Is there a complete gap above band 2 of an oblique lattice with plane group p2?

An atom in the infinite continuum has H = −∇² + V with

V = −0.8 cos y − 0.8 cos(x − y).

The coordinates are the phases bᵢ·r of the cell's reciprocal basis, so ∇² = ∂x² + 0.5∂x∂y + 1.25∂y², with energies in units of ħ²b₁²/2m. Reciprocal vectors G = (h, j) have integer entries, and |G|² = h² + 0.5hj + 1.25j². Bound Δ = min E₃(k) − max E₂(k), over the whole Brillouin zone of the primitive cell. Γ is the point k = 0.

Bounds are rounded outwards (lower ones down, upper ones up), and squared distances are rounded up. Percentages and bounds on Δ come from the printed numbers, unless marked “before rounding” or “by slope”.

Term by term, V ≥ v = −(0.8×1 + 0.8×1) = −1.6. Treated as separate oscillators (uncertified), the wells give Δ ≈ 0.87.

well at (in units of π) | per primitive cell | V | curvatures κ | quanta √(2κ) | lowest level
(0, 0) | 1 | −1.60 | 0.375, 2.02 | 0.866, 2.01 | −0.16

Symmetry and time reversal leave 1/2 of the zone, a polygon with corners (5/38, −10/19), (−5/38, 10/19), (23/38, −8/19), (15/38, 8/19) and (15/38, −11/19), where |k|² ≤ 35/76. Plane waves up to a cutoff give upper bounds. On the rest H(k) ≥ d(G) = (|G| − |k|max)² − 1.6. If every d exceeds 1.3, subtracting Σ V|G⟩⟨G|V/(d − 1.3) over them (Schur) gives a lower matrix, whose levels below 1.3 are lower bounds at every k. Where a coarse search puts the edges, the two matrices give:

G² up to | waves | least d | E₂ at Γ | E₃ at about (0.184, −0.337)
4 | 11 | (√4.25 − 0.679)² − 1.6 ≈ 0.3 | ≤ 0.560, no lower bound | ≤ 0.731, no lower bound
7 | 23 | (√8.75 − 0.679)² − 1.6 ≈ 3.6 | [0.50817, 0.50902] | [0.6523, 0.6550]
17 | 51 | (√18.25 − 0.679)² − 1.6 ≈ 11.3 | [0.508689, 0.508691] | [0.653674, 0.653681]

With 51 waves, the symmetry points and corners show that Δ ≤ 0.666 − 0.508 = 0.158:

k | levels for V = 0 | lower bands, roughly | E₂ | E₃
Γ | 0, 1 (×2) | −0.41 | [0.508, 0.509] | [0.665, 0.666]
(1/2, 0) | 1/4 (×2), 5/4 (×2) | −0.32 | [0.076, 0.077] | [1.164, 1.165]
(0, 1/2) | 5/16 (×2), 17/16 (×2) | −0.36 | [0.318, 0.319] | [0.878, 0.879]
(1/2, −1/2) | 7/16 (×2), 11/16 (×2) | −0.31 | [0.237, 0.238] | [0.718, 0.719]
(5/38, −10/19) | 0.33 (×2), 0.83 | −0.35 | [0.302, 0.303] | [0.765, 0.766]
(23/38, −8/19) | 0.46 (×3) | −0.31 | [0.215, 0.216] | [0.729, 0.730]

In between, use that H(k) − |k|² is affine in k. Cut the domain into six cells and freeze the two lowest states of each centre. Their top Ritz value is at least E₂ and convex in k, so the corners prove E₂ ≤ 0.654:

corners | top Ritz value there
(0, 0), (−5/38, 10/19), (15/38, 8/19) | 0.654, 0.496, 0.335
(5/38, −10/19), (0, 0), (5/19, −1/19) | 0.638, 0.597, 0.392
(5/38, −10/19), (23/38, −8/19), (5/19, −1/19) | 0.644, 0.243, 0.364
(5/38, −10/19), (23/38, −8/19), (15/38, −11/19) | 0.428, 0.380, 0.226
(5/19, −1/19), (0, 0), (15/38, 8/19) | 0.263, 0.591, 0.292
(5/19, −1/19), (23/38, −8/19), (15/38, 8/19) | 0.247, 0.284, 0.301

For E₃, cut the domain afresh, and in each cell add to the lower matrix a large multiple of the projector on the centre's two lowest states. That has rank two, so the least eigenvalue μ is still at most E₃. For any point c, μ − |k − c|² is concave in k, so its least value at the corners bounds the whole cell. With rounded entries this gives E₃ ≥ 0.415:

corners | μ there | c | squared distance to c | least difference
(0, 0), (−5/38, 10/19), (15/38, 8/19) | 0.605, 0.677, 0.625 | (0.18, 0.21) | 0.107, 0.173, 0.125 | 0.498
(5/38, −10/19), (0, 0), (5/19, −1/19) | 0.548, 0.651, 0.837 | (0.09, −0.35) | 0.037, 0.146, 0.167 | 0.505
(5/38, −10/19), (23/38, −8/19), (5/19, −1/19) | 0.479, 0.710, 0.923 | (0.16, −0.52) | 0.001, 0.233, 0.308 | 0.477
(5/38, −10/19), (23/38, −8/19), (15/38, −11/19) | 0.649, 0.599, 0.721 | (0.41, −0.46) | 0.093, 0.044, 0.019 | 0.555
(5/19, −1/19), (0, 0), (15/38, 8/19) | 0.973, 0.591, 0.666 | (0.17, 0.18) | 0.066, 0.085, 0.151 | 0.506
(5/19, −1/19), (23/38, −8/19), (15/38, 8/19) | 0.971, 0.630, 0.626 | (0.5, 0) | 0.066, 0.211, 0.211 | 0.415

Conversely, E₂ ≥ 0.5086899 at Γ and E₃ ≤ 0.6522901 at about (0.209, −0.351), found by the bisection below, so Δ ≤ 0.1436002. The slack is the distance to that, as a share of its size. Now bisect the worst cell repeatedly, each half keeping its parent's bound if that is better. Here the corner values and distances aren't rounded. For comparison, the last column uses only that √(E + 1.6) has slope at most 1 in k, with at least as many cells.

cells | max E₂ ≤ | min E₃ ≥ | Δ ≥ | slack | time | Δ ≥, by slope
3 + 3 | 1.177 | 0.084 | −1.093 | 861% | 11 ms | −3.823
6 + 6 | 0.654 | 0.417 | −0.237 | 265% | 30 ms | −1.970
24 + 24 | 0.541 | 0.615 | 0.074 | 48% | 0.1 s | −0.805
100 + 100 | 0.50875 | 0.65192 | 0.14317 | 0.30% | 0.6 s | −0.173
400 + 400 | 0.5086908 | 0.6522819 | 0.1435911 | 0.0063% | 2.6 s | 0.053

So 0.1435911 ≤ Δ ≤ 0.1436002, and the gap is complete. Before rounding, the cutoff's uncertainty in the two levels behind the upper bound makes up 94% of this interval. Discarding the cells whose bounds rule them out puts the maximum within 0.0028 of Γ and the minimum within 0.016 of (0.209, −0.351), up to symmetry, so the gap is indirect. The symmetry points and corners alone overestimate Δ by at least 0.665 − 0.509 − 0.1437 = 0.0123. The oscillator estimate is about 6.1 times the gap.

The same proof at other depths gives:

V scaled by | max E₂ | min E₃ | Δ
0.25 | [0.945, 0.946] | [0.577, 0.578] | [−0.369, −0.367]
0.5 | [0.825, 0.826] | [0.646, 0.648] | [−0.180, −0.177]
0.75 | [0.675, 0.676] | [0.666, 0.668] | [−0.010, −0.007]
1 | [0.5086899, 0.5086908] | [0.6522819, 0.6522901] | [0.1435911, 0.1436002]

The gap opens between 0.75 and 1 times this depth.